The Ising ferromagnet in a field on the square-kagome lattice, from its Lee–Yang zeros

The infinite square-kagome lattice has sites A to F in each cell (r₁,r₂). The bonds are A–B, A–C, A–D, A–F(0,−1), B–C(1,0), B–E, B–F(0,−1), C–D, C–E(−1,0), D–E, D–F, E–F and their translates, where a bare letter means cell 0. Relative to all spins up, each bond of unlike spins has weight u = e^(−2βJ) = 3/5, and each down spin z = e^(−2βh) = 2/3. Bound p = lim (ln Z)/N per site.

Bounds, including that on the zeros' angle, are rounded outwards (lower ones down, upper ones up). Gaps come from the printed numbers.

By Lee and Yang all zeros lie at z = e^(iθ), so p is the mean of g(x) = ½ ln(1/9 + (2/3)x) over x = 2 − 2cos θ in [0, 4], and g's derivatives alternate in sign. The cluster expansion p = Σ bₖzᵏ gives cₖ = ⟨cos kθ⟩ = −k bₖ, and then ⟨x⟩ = 2 − 2c₁, ⟨x²⟩ = 6 − 8c₁ + 2c₂, and so on.

A cell has six sites of coordination 4, twelve bonds, four triangles and one four-ring. Expanding the density of down spins on Weitz's tree of self-avoiding walks gives:
b₁ = u⁴, so c₁ = −81/625
b₂ = 2u⁶ − (5/2)u⁸, so c₂ ≈ −0.1026
b₃ = (2/3)u⁶ + 4u⁸ − 14u¹⁰ + (29/3)u¹², so c₃ ≈ −0.1040
b₄ = (25/6)u⁸ + (4/3)u¹⁰ − 54u¹² + (280/3)u¹⁴ − (541/12)u¹⁶, so c₄ ≈ −0.08369
b₅ = (5/3)u⁸ + 14u¹⁰ − (136/3)u¹² − 126u¹⁴ + 549u¹⁶ − (1880/3)u¹⁸ + (3503/15)u²⁰, so c₅ ≈ −0.07500
b₆ = u⁸ + (28/3)u¹⁰ + (62/3)u¹² − (896/3)u¹⁴ + (401/3)u¹⁶ + (6532/3)u¹⁸ − (15034/3)u²⁰ + 4262u²² − (7765/6)u²⁴, so c₆ ≈ −0.05851
The next cₖ are about −0.0368, −0.0140, 0.00212, 0.0138, 0.0209.

For k = 0, 1, …, the moments mₖ = ⟨xᵏ⟩ begin 1, 1412/625, 533712/78125, then about 22.8644, 80.2644, 289.637. The means of (4 − x)xᵏ begin 1088/625, 172288/78125, then about 4.46170, 11.1930, 31.4204. These means, and the rules and series below, use the unrounded cₖ.

A Gauss, Radau or Lobatto rule replaces the spectrum by a few weighted nodes with the same moments up to order K, fixing none, one or both ends of x's range as nodes. The others are the roots of a polynomial that is orthogonal under the weight which vanishes at those ends. The rule integrates a Hermite interpolant of g, whose remainder has one sign, so rules with a node at 0 give lower bounds and the others upper bounds.
K = 1: Lobatto gives (272/625) g(0) + (353/625) g(4) ≈ −0.4781 + 0.2885, so p ≥ −0.190.
   Gauss gives g(1412/625), so p ≤ 0.241.
K = 2: Radau gives 0.2529 g(0) + 0.7471 g(3.024) ≈ −0.278 + 0.282, so p ≥ 0.004.
   Radau gives 0.6369 g(1.267) + (659/1815) g(4) ≈ −0.0144 + 0.1855, so p ≤ 0.172.
K = 3: Lobatto gives 0.1627 g(0) + 0.5514 g(2.023) + 0.2859 g(4) ≈ −0.179 + 0.104 + 0.146, so p ≥ 0.071.
   Gauss, from the roots of x² − 4.3013x + 2.8860, gives 0.4588 g(0.8318) + 0.5412 g(3.469) ≈ −0.093 + 0.240, so p ≤ 0.147.
K = 4: Radau, from the roots of x² − 5.0416x + 5.1245, gives 0.1105 g(0) + 0.43716 g(1.4118) + 0.45237 g(3.6298) ≈ −0.1214 + 0.0111 + 0.2100, so p ≥ 0.099.
   Radau, from the roots of x² − 3.3219x + 1.6452, gives 0.3522 g(0.6057) + 0.4248 g(2.716) + 0.2230 g(4) ≈ −0.117 + 0.139 + 0.114, so p ≤ 0.136.

Gaps are relative to the last row's midpoint, p ≈ 0.127, and K = 9 is skipped.
K | p ≥ | p ≤ | gap/p
5 | 0.113 | 0.132 | 15%
6 | 0.1196 | 0.1290 | 7.4%
7 | 0.1229 | 0.1279 | 3.9%
8 | 0.1247 | 0.1274 | 2.1%
10 | 0.12614 | 0.12690 | 0.60%
11 | 0.12640 | 0.12683 | 0.34%
These rules and 11 exact moments took 2 s. Up to K = 1 the lower rules don't beat the trivial p ≥ 0. The cluster expansion begins with about 0.08640 + 0.02281 + 0.01028 + 0.004133 ≈ 0.1236. Over a range of z, K = 8 gives:
z | p ≥ | p ≤
1/10 | 0.013510 | 0.013511
1/4 | 0.036248 | 0.036249
1/2 | 0.08376 | 0.08402
2/3 | 0.1247 | 0.1274
3/4 | 0.1477 | 0.1543
9/10 | 0.186 | 0.214

The magnetization is M = ⟨(5/9)/(1/9 + (2/3)x)⟩. That function's derivatives have the opposite signs, so the K = 11 rules swap sides and give 0.6063 ≤ M ≤ 0.6150. The lowest node of the upper rule for p, x = 0.2286, proves that zeros come within 0.483 radians of z = 1.